The one-dimensional soft-Coulomb model of [He–H–H]⁺

Three electrons on a continuous line repel by w(r) = 1/√(r² + 0.25), in atomic units. Fixed nuclei of charges 2, 1 and 1 at x = −2.25, −0.75 and 2.25 attract each with v(x) = −2/√((x + 2.25)² + 0.25) − 1/√((x + 0.75)² + 0.25) − 1/√((x − 2.25)² + 0.25). E is the lowest doublet, and E′ the second doublet. Nuclear repulsion is not included.

Bounds, including those on v and orbital energies, are rounded outwards (lower ones down, upper ones up). Gaps come from the printed numbers.

Cutting the line at ±10 with Neumann conditions can only lower E, and v ≥ −0.448 outside. With one, two or three electrons out there, their repulsion dropped and the rest bounded as below, the energy is at least −6.158 − 0.448 = −6.606, −3.681 − 2 × 0.448 = −4.577 or −3 × 0.448 = −1.344. So a lower bound for |x| < 10 holds on the whole line, up to −6.606.

At the nuclei, v(−2.25) = −4 − 1/√2.5 − 1/√20.5 = −4.853, v(−0.75) = −2/√2.5 − 2 − 1/√9.25 = −3.594 and v(2.25) = −2/√20.5 − 1/√9.25 − 2 = −2.771. Inside the cuts, orbitals 1 to 4 have energies of at least −3.681, −2.537, −1.995, −1.496. Dropping w gives E ≥ −2 × 3.681 − 2.537 = −9.899.

A preliminary trial state gives E ≤ −7.62. Bazley's inequality w ≥ P[P(w + c)⁻¹P]⁻¹P − c holds for any projection P and shift c > 0. If P keeps the orbital products with energy under the cutoff −7.62 + 3c, all others stay at or above −7.62, and a finite matrix gives the bound. Projected singly, the pairs in the orbitals (1,1,2), even or odd under exchange, would trade means for harmonic means:
pair | number | ⟨w⟩ | 1/⟨1/(w + 0.15)⟩ − 0.15
(1,1) even | 1 | 1.303 | 1.119
(1,2) odd | 1.5 | 0.889 − 0.209 ≈ 0.680 | 0.595
(1,2) even | 0.5 | 0.889 + 0.209 ≈ 1.098 | 0.860
First order is about −9.899 + 1.303 + 1.5 × 0.680 + 0.5 × 1.098 ≈ −7.027. The cutoff −7.17 keeps 20 doublets and gives −7.705. The best trial state's main configurations in the first eight orbitals have these uncertified weights.
orbitals | energy | in that matrix's lowest state | in the best trial state
(1,1,3) | −2 × 3.681 − 1.995 = −9.357 | 0.8359 | 0.8143
(1,1,2) | −2 × 3.681 − 2.537 = −9.899 | 0.1267 | 0.1234
(1,1,4) | −2 × 3.681 − 1.496 = −8.858 | 0.0230 | 0.0224
(2,2,3) | −2 × 2.537 − 1.995 = −7.069 | left out | 0.0114
(1,3,4) | −3.681 − 1.995 − 1.496 = −7.172 | 0.0061 | 0.0099
(1,2,3) | −3.681 − 2.537 − 1.995 = −8.213 | 0.0022 | 0.0045
(1,2,4) | −3.681 − 2.537 − 1.496 = −7.714 | 0.0030 | 0.0043
all others | – | 0.0031 | 0.0098

Rayleigh–Ritz with walls at ±10 gives upper bounds, and gaps are relative to w's effect, 2.27.
c | cutoff | Neumann states | lower | upper | gap | time
0.15 | −7.17 | 20 | −7.71 | −7.58 | 5.7% | 30 ms
0.5 | −6.12 | 50 | −7.664 | −7.616 | 2.1% | 40 ms
1 | −4.62 | 151 | −7.646 | −7.626 | 0.88% | 60 ms
2 | −1.62 | 765 | −7.6363 | −7.6306 | 0.25% | 0.31 s
So −7.6363 ≤ E ≤ −7.6306. Removing electrons in turn (the least spin is lowest, by Lieb–Mattis) leaves [He–H–H]²⁺ in [−6.15775, −6.15766], costing 1.47285 to 1.47864, then [He–H–H]³⁺ in [−3.68073, −3.68072], costing 2.47693 to 2.47703.

The same method encloses the other state.
state | bound without w (inside the cuts) | main orbitals and weight | lower | upper | minus E
second doublet | −9.357 | (1,1,2), 73% | −7.1920 | −7.1839 | [0.4386, 0.4524]

Moving the three nuclei gives:
spacings | nuclear repulsion | that plus E | E′ − E
0.5, 2 | 2w(0.5) + w(2) + 2w(2.5) = 4.0980 | [−5.1965, −5.1868] | [0.7948, 0.8164]
1, 2.5 | 2w(1) + w(2.5) + 2w(3.5) = 2.7468 | [−5.6434, −5.6362] | [0.6210, 0.6452]
1.5, 3 | 2w(1.5) + w(3) + 2w(4.5) = 2.03544 | [−5.6009, −5.5951] | [0.4386, 0.4524]
2, 3.5 | 2w(2) + w(3.5) + 2w(5.5) = 1.6151 | [−5.4802, −5.4709] | [0.2740, 0.2973]
3, 4.5 | 2w(3) + w(4.5) + 2w(7.5) = 1.1445 | [−5.319, −5.296] | [0.066, 0.115]
So along this path the total has a local minimum between (0.5, 2) and (1.5, 3).